Octupole sum rules for the m = 1 state of planar hydrogen with flux 1/4, and the bounds that they give

In atomic units and the continuum, H = −½∇² − 1/r in the plane, with an Aharonov–Bohm flux at the origin that shifts each angular momentum m to m + 1/4 (with solutions regular there), and ψ is its nodeless state with m = 1, of energy E = −8/49. The operator W = (x + iy)³ raises its angular momentum by 3. Let w be the weights of the normalized Wψ on the levels of H, continuum included, and ω their energies above E, in units of 2|E|. From the sums t_k = Σw/ωᵏ, bound X = Σww′/(ω + ω′), this channel's dispersion sum for two such systems; and the weight w₁ of the lowest line. Bounds are rounded outwards. Widths are taken from the printed bounds; other table entries, intermediate steps and diagnostics use unrounded values.

With s = 4r/7, the reduced radial function of Wψ is g = s^(19/4) e⁻ˢ, with the moments ⟨s⁻²⟩ = 16/323, ⟨s⁻¹⟩ = 4/19, ⟨s⟩ = 21/4, ⟨s²⟩ = 483/16 and ⟨s³⟩ = 12075/64. In its channel, K = (H − E)/(2|E|) acts as K sʲg = [(j + 3)sʲ⁻¹ − ½j(j + 17/2)sʲ⁻²]g. Its lowest levels are ω₁ = ½(1 − (7/19)²) = 156/361 and ω₂ = ½(1 − (7/23)²) = 240/529, and the continuum starts at ½. Since Kg = 3g/s, t₋₁ = 12/19 and t₋₂ = 144/323.

Inverse powers stay polynomial (Dalgarno–Lewis). Matching from the top power down gives K⁻¹g = (19/48 + s/4)g, K⁻²g = (4199/11520 + 221s/960 + s²/20)g and K⁻³g = (1258351/2764800 + 66229s/230400 + 359s²/4800 + s³/120)g. So t₁ = 19/48 + 21/16 = 41/24, t₂ = ‖K⁻¹g‖²/‖g‖² = 361/2304 + 133/128 + 483/256 = 3551/1152, and likewise t₃ = 1602007/276480, t₄ = 745916903/66355200 and t₅ ≈ 22.35964. All sums to t₁₈ take 31 ms in exact arithmetic. They are moments in u = 1/ω, which lies between 0 and 361/156. Gauss's rule with k free nodes matches 2k moments, and Radau's, with one more node fixed, matches 2k + 1. If a function's next derivative keeps one sign, so does the error of either.

For X, the kernel uu′/(u + u′) has negative even derivatives in each variable, so Gauss's rule for w is too high. That for wω, with the kernel u²u′²/(u + u′), is too low. One node each gives 1/(2t₋₁) = 19/24 ≤ X ≤ t₁/2 = 41/48. Two nodes for w are the roots of 2323/960 − 773u/240 + u², with 0.3825 at 1.194 and 0.6175 at 2.027. So X ≤ 0.3825²×0.59685 + 2×0.3825×0.6175×0.75129 + 0.6175²×1.0136 ≈ 0.829. For wω they are 0.2647 at 1.060 and 0.3669 at 1.961.
k | last sum used | lower | upper | width/X
1 | t₁ | 0.791 | 0.855 | 7.7%
2 | t₃ | 0.8270 | 0.8287 | 0.21%
3 | t₅ | 0.828030 | 0.828088 | 0.0070%
4 | t₇ | 0.8280654 | 0.8280679 | 0.00030%
5 | t₉ | 0.82806691 | 0.82806704 | 1.6×10⁻⁵%
The closed-form spectrum gives X = 0.828067 to six digits (uncertified).

Under the weights w, u has mean 41/24 and variance 3551/1152 − (41/24)² = 21/128. Cantelli's inequality limits the line at u₁ = 361/156 to w₁ ≤ (21/128)/(21/128 + (63/104)²) = 169/547 ≈ 0.3090. Every other state has u ≤ u₂ = 529/240, where u(u − u₂) ≤ 0. So w₁ ≥ (t₂ − u₂t₁)/(u₁(u₁ − u₂)) = (−1967/2880)/(123823/486720) = −47489/17689 ≈ −2.685, which says nothing. Higher rungs use the best p(u)² of degree 2k from above, and u(u − u₂)p(u)² from below.
k | last sum used | lower | upper | width/w₁
1 | t₂ | 0 | 0.309 | 382%
2 | t₄ | 0 | 0.168 | 208%
3 | t₆ | 0 | 0.119 | 147%
4 | t₈ | 0.0536 | 0.0985 | 56%
5 | t₁₀ | 0.0721 | 0.0890 | 21%
6 | t₁₂ | 0.0778 | 0.0846 | 8.4%
The closed-form spectrum gives w₁ = 0.0808410 to six digits (uncertified).